Model of an ion on its second red and first blue sidebands: bounds on ⟨σz⟩

A doublet (σz = ±1, σ₊ = σ₋† = |↑⟩⟨↓|) couples to an untruncated oscillator a. In units of a's quantum,
H = a†a + 1.5σz + 0.4(a²σ₊ + a†²σ₋) + 0.4(a†σ₊ + aσ₋).
Enclose ⟨σz⟩ in the lowest of the states that H connects to |0,↓⟩ (no quanta).

Bounds are rounded outwards (lower ones down, upper ones up), and pivots are rounded down. Widths come from the printed numbers.

a²σ₊ annihilates |0,↓⟩, and a†σ₊ and a†²σ₋ alternately generate |0,↓⟩, |1,↑⟩, |3,↓⟩, |4,↑⟩, |6,↓⟩, …. In this chain d(n) = ⟨n|H|n⟩ and β(n) = ⟨n−1|H|n⟩², counting sites from 0.
|3j,↓⟩: d(2j) = 3j − 1.5, β(2j) = 0.16(3j)(3j−1).
|3j+1,↑⟩: d(2j+1) = (3j+1) + 1.5 = 3j + 2.5, β(2j+1) = 0.16(3j+1).
Thus d = −1.5, 2.5, 1.5, 5.5, 4.5, 8.5, 7.5, 11.5, … and β = 0, 0.16, 0.96, 0.64, 4.8, 1.12, 11.52, 1.6, ….

The lowest state is a trial state for H + εσz, whose lowest level therefore obeys E(ε) ≤ E(0) + ε⟨σz⟩. So E(0) is needed from above, and E(±ε) from below. The state ψ = (200, −22, 7, −1) has Σψ² = 40534 and Σdψ² = −60000 + 1210 + 73.5 + 5.5 = −58711, and the links subtract 2(4400√0.16 + 154√0.96 + 7√0.64) ≥ 3832.9, so ⟨H⟩ ≤ (−58711 − 3832.9)/40534 ≤ −1.5429. Its own value of σz, (−40000 + 484 − 49 + 1)/40534 ≈ −0.976, is no bound.

For ε = 0.05, d(2j) = 3j − 1.55 and d(2j+1) = 3j + 2.55. For any weight q > 0, a link can lower the energy by at most qψ(n)² + (β/q)ψ(n−1)², by a completed square. So H ≥ diag R, with R(n) = d(n) − q(n) − β(n+1)/q(n+1) and q(0) = 0. The weights q(2j) = 0.64(3j) and q(2j+1) = 0.64(3j+1) give
R(2j) = 3j − 1.55 − 0.64(3j) − 0.25 = 1.08j − 1.8,
R(2j+1) = 3j + 2.55 − 0.64(3j+1) − 0.25(3j+2) = 0.33j + 1.41.
Beyond site 3, R(n) ≥ R(4) = 0.36 ≥ x = −1.5921, so there the pivots of H − x, eliminated inwards by p(n) = d(n) − x − β(n+1)/p(n+1), are at least q(n). From q(4) = 3.84, rounding down:
p(3): 7.1421 − 4.8/3.84 → 5.8921
p(2): 3.0421 − 0.64/5.8921 → 2.9334
p(1): 4.1421 − 0.96/2.9334 → 3.8148
p(0): 0.0421 − 0.16/3.8148 → 0.0001
All are positive, so E(0.05) ≥ −1.5921.

For ε = −0.05, d(2j) = 3j − 1.45 and d(2j+1) = 3j + 2.45. The same q gives R(2j) = 1.08j − 1.7 and R(2j+1) = 0.33j + 1.31. Beyond site 3, R(n) ≥ R(4) = 0.46 ≥ x = −1.4944, and from q(4) = 3.84:
p(3): 6.9444 − 4.8/3.84 → 5.6944
p(2): 3.0444 − 0.64/5.6944 → 2.932
p(1): 3.9444 − 0.96/2.932 → 3.6169
p(0): 0.0444 − 0.16/3.6169 → 0.0001
So E(−0.05) ≥ −1.4944.

Hence ⟨σz⟩ ≥ (−1.5921 + 1.5429)/0.05 = −0.984 and ⟨σz⟩ ≤ (−1.5429 + 1.4944)/0.05 = −0.97. With more digits in the energies:
last site kept | ε | lower | upper | width/range of σz
1 | ±0.1 | −1.04 | −0.91 | 0.065
1 | ±0.01 | −1.53 | −0.42 | 0.56
1 | ±0.001 | −6.5 | 4.6 | 5.6
3 | ±0.1 | −0.9785 | −0.9755 | 0.0015
3 | ±0.01 | −0.9797 | −0.9744 | 0.0027
3 | ±0.001 | −1.002 | −0.952 | 0.025
7 | ±0.1 | −0.9783 | −0.9758 | 0.0013
7 | ±0.01 | −0.97721 | −0.97696 | 1.3e-4
7 | ±0.001 | −0.977099 | −0.977073 | 1.3e-5

The curvature −E″(0) ≈ 0.024 adds about 0.024|ε| to the width at small ε, while errors in the energies are divided by |ε|. From the row with last site 7 and ε = ±0.001, −0.977099 ≤ ⟨σz⟩ ≤ −0.977073.